How much charge puts PH¹⁵⁺'s 5gγ level at −50/9?

An electron in ℝ³ has H = −½Δ − λ(15/r_A + 1/r_B) in atomic units, with A and B fixed 0.3 apart. 5gγ is the lowest level with axial angular momentum 4. We enclose the coupling λ at which its energy is −50/9.

Bounds are rounded outwards (lower ones down, upper ones up), and the denominator ⟨P·WP⟩ is rounded down. Gaps come from the printed bounds.

Put ξ = (r_A+r_B)/0.3, η = (r_B−r_A)/0.3 and ψ = (x+iy)⁴e^(−0.5ξ)P(ξ,η), with AB along z. Times 2r_Ar_B, the equation becomes LP = λWP, with W = 4.8ξ + 4.2η ≥ 0.6 and
LP = −(ξ²−1)(P_ξξ − P_ξ) − 10ξ(P_ξ − 0.5P) − (1−η²)(P_ηη − 0.25P) + 10ηP_η.
L is symmetric for the weight [(ξ²−1)(1−η²)]⁴e^(−ξ), under which ξ and η are independent, with ⟨ξ⟩ = 2431/266, ⟨ξ²⟩ = 12288/133, ⟨η²⟩ = 1/11, ⟨η⁴⟩ = 3/143, ⟨η⁶⟩ = 1/143 and ⟨η⁸⟩ = 7/2431.

λ is the lowest eigenvalue of this problem, and Temple's bound needs a floor ρ under the second. The values of 1/λ are the eigenvalues of the attraction relative to −½Δ + 50/9. For one charge Z they are (3/10)Z times 1/5 (once), 1/6, 1/7, …, from hydrogen's levels at m = 4. By Weyl's inequality, the sum's second is at most A's second plus B's first. So 1/λ₂ ≤ (9/2)(1/6) + (3/10)(1/5), and ρ = 100/81 will do. Adding the two top ones already gives λ ≥ 25/24.

L acts as
L(1) = 0.25 + 5ξ − 0.25η²,
L(η) = 10.25η + 5ξη − 0.25η³,
L(η²) = −2 + 22.25η² + 5ξη² − 0.25η⁴,
so P = 9 + 4η + η² has LP = 0.25 + 45ξ + 41η + 20ξη + 20η² + 5ξη² − η³ − 0.25η⁴ and WP = 43.2ξ + 37.8η + 19.2ξη + 16.8η² + 4.8ξη² + 4.2η³.
Then ⟨P·LP⟩/⟨P·WP⟩ ≈ 3877.366/3717.988, the mean, is between 1.04286 and 1.04287, so λ ≤ 1.04287. The residual f = LP − 1.04WP is
0.25 + 0.072ξ + 1.688η + 0.032ξη + 2.528η² + 0.008ξη² − 5.368η³ − 0.25η⁴.
Averaged over η, f² is about 0.381 + 0.0721ξ + 0.00538ξ², and its exact coefficients give ⟨f²⟩ ≤ 1.54. The variance is at most ⟨f²/W⟩/⟨P·WP⟩, and W ≥ 0.6 puts that under 1.54/(0.6×3717.988) ≤ 0.000691. Temple's bound, mean − variance/(ρ − mean), is λ ≥ 1.04286 − 0.000691/(100/81 − 1.04287) ≥ 1.0392, still short of 25/24.

Goerisch's device recovers what W ≥ 0.6 wastes: for any polynomial w, ⟨f²/W⟩ ≤ 2⟨fw⟩ − ⟨Ww²⟩ + ⟨(f−Ww)²⟩/0.6. From 2.57 at w = 0, the best w of degrees (0,1) in ξ and η gives 0.298 (λ ≥ 1.04244), (1,2) gives 0.154 (λ ≥ 1.04264), (1,4) gives 0.0450 (λ ≥ 1.04279), (2,6) gives 0.0372 (λ ≥ 1.04280) and (4,8) gives 0.0350 (λ ≥ 1.04281).

At w = 0, dropping any term but the 9 from 9 + 4η + η² leaves [0.65, 1.05] without 4η and [1.027, 1.043] without η².

Lehmann's method maximizes Temple's bound over all P of given degrees in ξ and η, still with ρ = 100/81. The small w has the same degrees as P, and the large w, which the gap refers to, one more in ξ and two more in η. Each row raises whichever degree turns out to help more.
degrees | λ ≥ (small w) | λ ≥ (large w) | λ ≤ | gap/λ | time
(0,0) | 0.690 | 1.035 | 1.047 | 1.2% | 3 ms
(0,1) | 1.03450 | 1.04258 | 1.04293 | 0.034% | 6 ms
(0,2) | 1.042707 | 1.042852 | 1.042866 | 0.0013% | 9 ms
(1,2) | 1.0428213 | 1.0428607 | 1.0428651 | 0.00042% | 20 ms
(1,3) | 1.0428556 | 1.0428625 | 1.0428647 | 0.00021% | 30 ms
(2,3) | 1.04286230 | 1.04286403 | 1.04286465 | 5.9×10⁻⁵% | 60 ms
(3,3) | 1.04286373 | 1.04286443 | 1.04286464 | 2.0×10⁻⁵% | 0.1 s
(4,3) | 1.042864115 | 1.042864552 | 1.042864633 | 7.8×10⁻⁶% | 0.2 s

By scaling, charges 15 and 1 at the distance 0.3λ have the energy (−50/9)/λ². By the virial theorem, distance times energy falls as they part, so PH¹⁵⁺ at 0.3 has 5gγ above (−50/9)/1.042864 ≥ −5.328.